One- and two-photon Jaynes–Cummings model: bounds on ⟨a†a⟩

A doublet (σz = ±1, σ₊ = σ₋† = |↑⟩⟨↓|) couples to an untruncated oscillator a. In units of a's quantum,
H = a†a + 0.1σz + 0.1(a²σ₊ + a†²σ₋) + 0.4(aσ₊ + a†σ₋).
Enclose ⟨a†a⟩ in the lowest of the states that H connects to |1,↓⟩ (one quantum).

Bounds are rounded outwards (lower ones down, upper ones up), and pivots are rounded down. Widths come from the printed numbers.

a²σ₊ annihilates |1,↓⟩, and aσ₊ and a†²σ₋ alternately generate |1,↓⟩, |0,↑⟩, |2,↓⟩, |1,↑⟩, |3,↓⟩, …. In this chain d(n) = ⟨n|H|n⟩ and β(n) = ⟨n−1|H|n⟩², counting sites from 0.
|j+1,↓⟩: d(2j) = (j+1) − 0.1 = j + 0.9, β(2j) = 0.01j(j+1).
|j,↑⟩: d(2j+1) = j + 0.1, β(2j+1) = 0.16(j+1).
Thus d = 0.9, 0.1, 1.9, 1.1, 2.9, 2.1, 3.9, 3.1, … and β = 0, 0.16, 0.02, 0.32, 0.06, 0.48, 0.12, 0.64, ….

The lowest state is a trial state for H + εa†a, whose lowest level therefore obeys E(ε) ≤ E(0) + ε⟨a†a⟩. So E(0) is needed from above, and E(±ε) from below. The state ψ = (20, −50, 4, −2) has Σψ² = 2920 and Σdψ² = 360 + 250 + 30.4 + 4.4 = 644.8, and the links subtract 2(1000√0.16 + 200√0.02 + 8√0.32) ≥ 865.61, so ⟨H⟩ ≤ (644.8 − 865.61)/2920 ≤ −0.0756. Its own value of a†a, (400 + 32 + 4)/2920 ≈ 0.149, is no bound.

For ε = 0.05, d(2j) = 1.05j + 0.95 and d(2j+1) = 1.05j + 0.1. For any weight q > 0, a link can lower the energy by at most qψ(n)² + (β/q)ψ(n−1)², by a completed square. So H ≥ diag R, with R(n) = d(n) − q(n) − β(n+1)/q(n+1) and q(0) = 0. The weights q(2j) = 0.5(j+1) and q(2j+1) = 0.5(j+1) give, for n ≥ 1,
R(2j) = 1.05j + 0.95 − 0.5(j+1) − 0.32 = 0.55j + 0.13,
R(2j+1) = 1.05j + 0.1 − 0.5(j+1) − 0.02(j+1) = 0.53j − 0.42.
Beyond site 3, R(n) ≥ R(5) = 0.64 ≥ x = −0.0684, so there the pivots of H − x, eliminated inwards by p(n) = d(n) − x − β(n+1)/p(n+1), are at least q(n). From q(4) = 1.5, rounding down:
p(3): 1.2184 − 0.06/1.5 → 1.1784
p(2): 2.0684 − 0.32/1.1784 → 1.7968
p(1): 0.1684 − 0.02/1.7968 → 0.1572
p(0): 1.0184 − 0.16/0.1572 → 0.0005
All are positive, so E(0.05) ≥ −0.0684.

For ε = −0.05, d(2j) = 0.95j + 0.85 and d(2j+1) = 0.95j + 0.1. The same q gives R(2j) = 0.45j + 0.03 and R(2j+1) = 0.43j − 0.42. Beyond site 3, R(n) ≥ R(5) = 0.44 ≥ x = −0.084, and from q(4) = 1.5:
p(3): 1.134 − 0.06/1.5 → 1.094
p(2): 1.884 − 0.32/1.094 → 1.5914
p(1): 0.184 − 0.02/1.5914 → 0.1714
p(0): 0.934 − 0.16/0.1714 → 0.0005
So E(−0.05) ≥ −0.084.

Hence ⟨a†a⟩ ≥ (−0.0684 + 0.0756)/0.05 = 0.144 and ⟨a†a⟩ ≤ (−0.0756 + 0.084)/0.05 = 0.168. With more digits in the energies, and ⟨a†a⟩ ≈ 0.156 as the scale:
last site kept | ε | lower | upper | width/⟨a†a⟩
1 | ±0.1 | −0.04 | 0.33 | 2.4
1 | ±0.01 | −1.58 | 1.86 | 22
1 | ±0.001 | −17.0 | 17.3 | 220
3 | ±0.1 | 0.144 | 0.170 | 0.17
3 | ±0.01 | 0.149 | 0.163 | 0.090
3 | ±0.001 | 0.09 | 0.22 | 0.83
7 | ±0.1 | 0.144 | 0.169 | 0.16
7 | ±0.01 | 0.1548 | 0.1573 | 0.016
7 | ±0.001 | 0.15593 | 0.15618 | 0.0016

The curvature −E″(0) ≈ 0.24 adds about 0.24|ε| to the width at small ε, while errors in the energies are divided by |ε|. From the row with last site 7 and ε = ±0.001, 0.15593 ≤ ⟨a†a⟩ ≤ 0.15618.